Casimir inequalities for the spin-(1, ½, ½) Heisenberg twisted triangular tube

Each cell n ∈ ℤ has spins aₙ, bₙ and cₙ of lengths 1, ½ and ½ (ħ = 1), and

H = Σₙ [aₙ·bₙ + bₙ·cₙ + aₙ·cₙ + 2 (aₙ·aₙ₊₁ + bₙ·bₙ₊₁ + cₙ·cₙ₊₁ + aₙ·bₙ₊₁ + bₙ·cₙ₊₁ + cₙ·aₙ₊₁)].

Bound the ground-state energy per cell, e, in exact rationals by adding angular momenta.

Bounds and percentage ranges are rounded outwards (lower ends down, upper ends up), but a fraction's decimal after ≈ is rounded to the nearest. The gap and percentages come from the printed bounds.

Averaged over n, let x = ⟨aₙ·bₙ + aₙ·cₙ⟩/2, y = ⟨bₙ·cₙ⟩, z = ⟨aₙ·aₙ₊₁⟩, u = ⟨bₙ·bₙ₊₁ + cₙ·cₙ₊₁⟩/2, v = ⟨aₙ·bₙ₊₁ + cₙ·aₙ₊₁⟩/2 and w = ⟨bₙ·cₙ₊₁⟩, so that e = 2x + y + 2z + 4u + 4v + 2w. A block here is two groups of spins, with one coupling inside each and one between them. The pairs in a group of total length A add up to [A(A + 1) − Σs(s + 1)]/2, and groups of lengths A ≥ B have a scalar product in [−B(A + 1), AB]. A block's lowest level, averaged over its images under the lattice's symmetries, is a linear inequality on the means, and a linear program combines these.

Single bonds give x ≥ −1, y ≥ −3/4, z ≥ −2, u ≥ −3/4, v ≥ −1 and w ≥ −3/4, so e ≥ −2 − 3/4 − 4 − 3 − 4 − 3/2 = −61/4 = −15.25.

Blocks of three spins:
- (a₁ + c₁ + a₂)² ≥ 3/4 (spin ½ or more) puts its three pairs' sum at or above (3/4 − 2×2 − 3/4)/2, so x + z + v ≥ −2 (the last optimum had −4).
- With a₂ + c₂ of length ½ or 3/2, 3 c₁·(a₂ + c₂) + a₂·c₂ is at least −9/4 − 1 = −13/4 or −15/4 + 1/2 = −13/4, so x + 3u + 3v ≥ −13/4 (was −25/4).
- (b₁ + c₁ + c₂)² ≥ 3/4 (spin ½ or more) puts its three pairs' sum at or above (3/4 − 3×3/4)/2, so y + u + w ≥ −3/4 (was −9/4).
- a₂·(a₁ + a₃) ≥ −1×(2 + 1), so z ≥ −3/2 (was −2).
- c₂·(b₁ + c₁) ≥ −½×(1 + 1), so u + w ≥ −1 (was −3/2).
- c₂·(b₁ + a₃) ≥ −½×(3/2 + 1), so v + w ≥ −5/4 (was −7/4).
Then e = (6/5)(x + z + v) + (4/5)(x + 3u + 3v) + (y + u + w) + (4/5)z + (3/5)(u + w) + (2/5)(v + w) ≥ −12/5 − 13/5 − 3/4 − 6/5 − 3/5 − 1/2 = −161/20 = −8.05. An optimal point is x = 1/5, y = 1/4, z = −3/2, u = −9/20, v = −7/10, w = −11/20.

Blocks of four spins:
- With c₁ + c₂ of length 0 or 1, 2 (b₁ + a₂)·(c₁ + c₂) + 5 c₁·c₂ is at least 0 − 15/4 = −15/4 or −5 + 5/4 = −15/4, so 2x + 2y + 5u + 2v + 2w ≥ −15/4 (was −77/20).
- With a₂ + c₂ of length ½ or 3/2, 3 (c₁ + a₃)·(a₂ + c₂) + 5 a₂·c₂ is at least −15/4 − 5 = −35/4 or −45/4 + 5/2 = −35/4, so 5x + 3z + 3u + 6v ≥ −35/4 (was −181/20).
- a₂·(a₁ + c₁ + a₃) ≥ −1×(5/2 + 1), so 2z + v ≥ −7/2 (was −37/10).
- c₂·(c₁ + a₃ + c₃) ≥ −½×(2 + 1), so 2u + v ≥ −3/2 (was −8/5).
- c₂·(b₁ + c₁ + a₃) ≥ −½×(2 + 1), so u + v + w ≥ −3/2 (was −17/10).
Then e = (2/7)(2x + 2y + 5u + 2v + 2w) + (2/7)(5x + 3z + 3u + 6v) + (3/7)(y + u + w) + (4/7)(2z + v) + (1/7)(2u + v) + (u + v + w) ≥ −15/14 − 5/2 − 9/28 − 2 − 3/14 − 3/2 = −213/28 ≈ −7.6071. An optimal point is x = 5/28, y = 1/28, z = −39/28, u = −11/28, v = −5/7, w = −11/28.

Blocks of five spins:
- a₂·(a₁ + c₁ + a₃ + b₃) ≥ −1×(3 + 1), so z + v ≥ −2 (was −59/28).
- c₂·(b₁ + c₁ + a₃ + c₃) ≥ −½×(5/2 + 1), so 2u + v + w ≥ −7/4 (was −53/28).
Then e = (1/3)(5x + 3z + 3u + 6v) + (1/3)(x + z + v) + (y + u + w) + (2/3)(z + v) + (2u + v + w) ≥ −35/12 − 2/3 − 3/4 − 4/3 − 7/4 = −89/12 ≈ −7.4167. An optimal point is x = 0, y = 1/12, z = −3/2, u = −5/12, v = −1/2, w = −5/12. Such blocks of six gain nothing in x, y, z, u, v and w alone.

Bring in the uncoupled p = ⟨aₙ·bₙ₊₂ + cₙ·aₙ₊₂⟩/2, q = ⟨cₙ·bₙ₊₂⟩ and r = ⟨aₙ·aₙ₊₂⟩, which must cancel in the end:
- With c₁ + a₂ + a₃ of length ½, 3/2 or 5/2, 3 c₂·(c₁ + a₂ + a₃) + c₁·a₂ + c₁·a₃ + a₂·a₃ is at least −9/4 − 2 = −17/4, −15/4 − 1/2 = −17/4 or −21/4 + 2 = −13/4, so 3x + z + 3u + 4v + p ≥ −17/4.
- With c₁ + a₂ + b₃ of length 0, 1 or 2, (a₁ + a₃)·(c₁ + a₂ + b₃) + 3 (c₁·a₂ + c₁·b₃ + a₂·b₃) is at least 0 − 21/4 = −21/4, −3 − 9/4 = −21/4 or −6 + 15/4 = −9/4, so 2x + 2z + 6v + 2p + 3q ≥ −21/4.
- With a₁ + c₁ + a₃ + b₃ of length 0, 1, 2 or 3, 3 a₂·(a₁ + c₁ + a₃ + b₃) + a₁·c₁ + a₁·a₃ + a₁·b₃ + c₁·a₃ + c₁·b₃ + a₃·b₃ is at least 0 − 11/4 = −11/4, −6 − 7/4 = −31/4, −9 + 1/4 = −35/4 or −12 + 13/4 = −35/4, so 2x + 6z + 6v + 2p + q + r ≥ −35/4.
- With a₃ + b₃ of length ½ or 3/2, −3 c₁·(a₃ + b₃) + a₃·b₃ is at least −3/4 − 1 = −7/4 or −9/4 + 1/2 = −7/4, so x − 3p − 3q ≥ −7/4.
- With a₁ + c₁ and a₃ + b₃ of lengths (½, ½), (½, 3/2), (3/2, ½) or (3/2, 3/2), −3 (a₁ + c₁)·(a₃ + b₃) + a₁·c₁ + 3 a₃·b₃ is at least −3/4 − 1 − 3 = −19/4, −9/4 − 1 + 3/2 = −7/4, −9/4 + 1/2 − 3 = −19/4 or −27/4 + 1/2 + 3/2 = −19/4, so 4x − 6p − 3q − 3r ≥ −19/4.
Then e = (17/48)(2x + 2y + 5u + 2v + 2w) + (1/24)(3x + z + 3u + 4v + p) + (1/24)(2x + 2z + 6v + 2p + 3q) + (5/16)(2x + 6z + 6v + 2p + q + r) + (1/24)(x − 3p − 3q) + (5/48)(4x − 6p − 3q − 3r) + (7/24)(y + u + w) + (3/16)(u + v + w) + (13/16)(2u + v + w) ≥ −85/64 − 17/96 − 7/32 − 175/64 − 7/96 − 95/192 − 7/32 − 9/32 − 91/64 = −667/96 ≈ −6.9479. An optimal point is x = 1/32, y = −1/32, z = −23/24, u = −1/4, v = −25/32, w = −15/32, p = 47/96, q = 5/48, r = 13/24.

All two-group blocks of up to six among nine consecutive spins (ordered a₁, b₁, c₁, a₂, …), with 17 unknowns, give e ≥ −6.3612 from 11 inequalities, a separate certificate that is not printed. The uncoupled p, q and r were picked with hindsight, by trying subsets of the means in this program's certificate.

From above, take products of blocks in which two groups at full length are coupled to their least total spin. The projection theorem gives the moments, and a bond between blocks has their product. Periods of 1, 2 and 3 cells were searched.
- Single spins, repeated every two cells: point a₁, b₁, c₁ up and a₂, b₂, c₂ down. Then x = 1/2, y = 1/4, z = −1, u = −1/4, v = −1/2 and w = −1/4, so e ≤ −17/4 = −4.25.
- Pairs: nothing lower was found.
- Up to four spins, repeated every two cells: couple b₂ + c₂ + a₄ (spin 2) with c₃ to total spin 3/2, pointing down, so that, for example, ⟨b₂·c₃⟩ = −3/8, ⟨c₃·a₄⟩ = −3/4, ⟨bᶻ₂⟩ = −9/20, ⟨aᶻ₄⟩ = −9/10 and ⟨cᶻ₃⟩ = 3/10; point a₁, b₁ up. Then x = (1/2 + 2×81/200 + 3/10)/4 = 161/400, y = (3/20 + 1/4)/2 = 1/5, z = −9/10, u = (−2×9/40 − 27/200 − 3/8)/4 = −6/25, v = (−3/4 − 3×9/20)/4 = −21/40 and w = (−9/40 − 3/8)/2 = −3/10, so e ≤ −891/200 = −4.455.

Numerically, locally translation-invariant density matrices on 9 spins certify e ≥ −6.196 (0.6 s for the best cluster tried), and a matrix-product state of bond dimension 32 certifies e ≤ −5.845 (2 s). The gap between the rational bounds −6.3612 (from all two-group blocks) and −891/200 is 1.91, about 33% of |e| ≈ 5.845. By the numerical bounds, the rational lower bound's own error is 8 to 28% of that gap.

The matrix-product state has x = 0.390, y = 0.177, z = −1.200, u = −0.324, v = −0.629, w = −0.296, p = 0.415, q = 0.185 and r = 0.720 (uncertified). Its excess over −667/96, which includes its own error, is the sum of each inequality's slack times its multiplier:

inequality | slack | multiplier | product
2x + 2y + 5u + 2v + 2w ≥ −15/4 | 1.414 | 17/48 | 0.501
3x + z + 3u + 4v + p ≥ −17/4 | 1.147 | 1/24 | 0.048
2x + 2z + 6v + 2p + 3q ≥ −21/4 | 1.241 | 1/24 | 0.052
2x + 6z + 6v + 2p + q + r ≥ −35/4 | 0.291 | 5/16 | 0.091
x − 3p − 3q ≥ −7/4 | 0.340 | 1/24 | 0.014
4x − 6p − 3q − 3r ≥ −19/4 | 1.105 | 5/48 | 0.115
y + u + w ≥ −3/4 | 0.307 | 7/24 | 0.090
u + v + w ≥ −3/2 | 0.251 | 3/16 | 0.047
2u + v + w ≥ −7/4 | 0.177 | 13/16 | 0.144

These products, from the rounded means, add up to 1.102.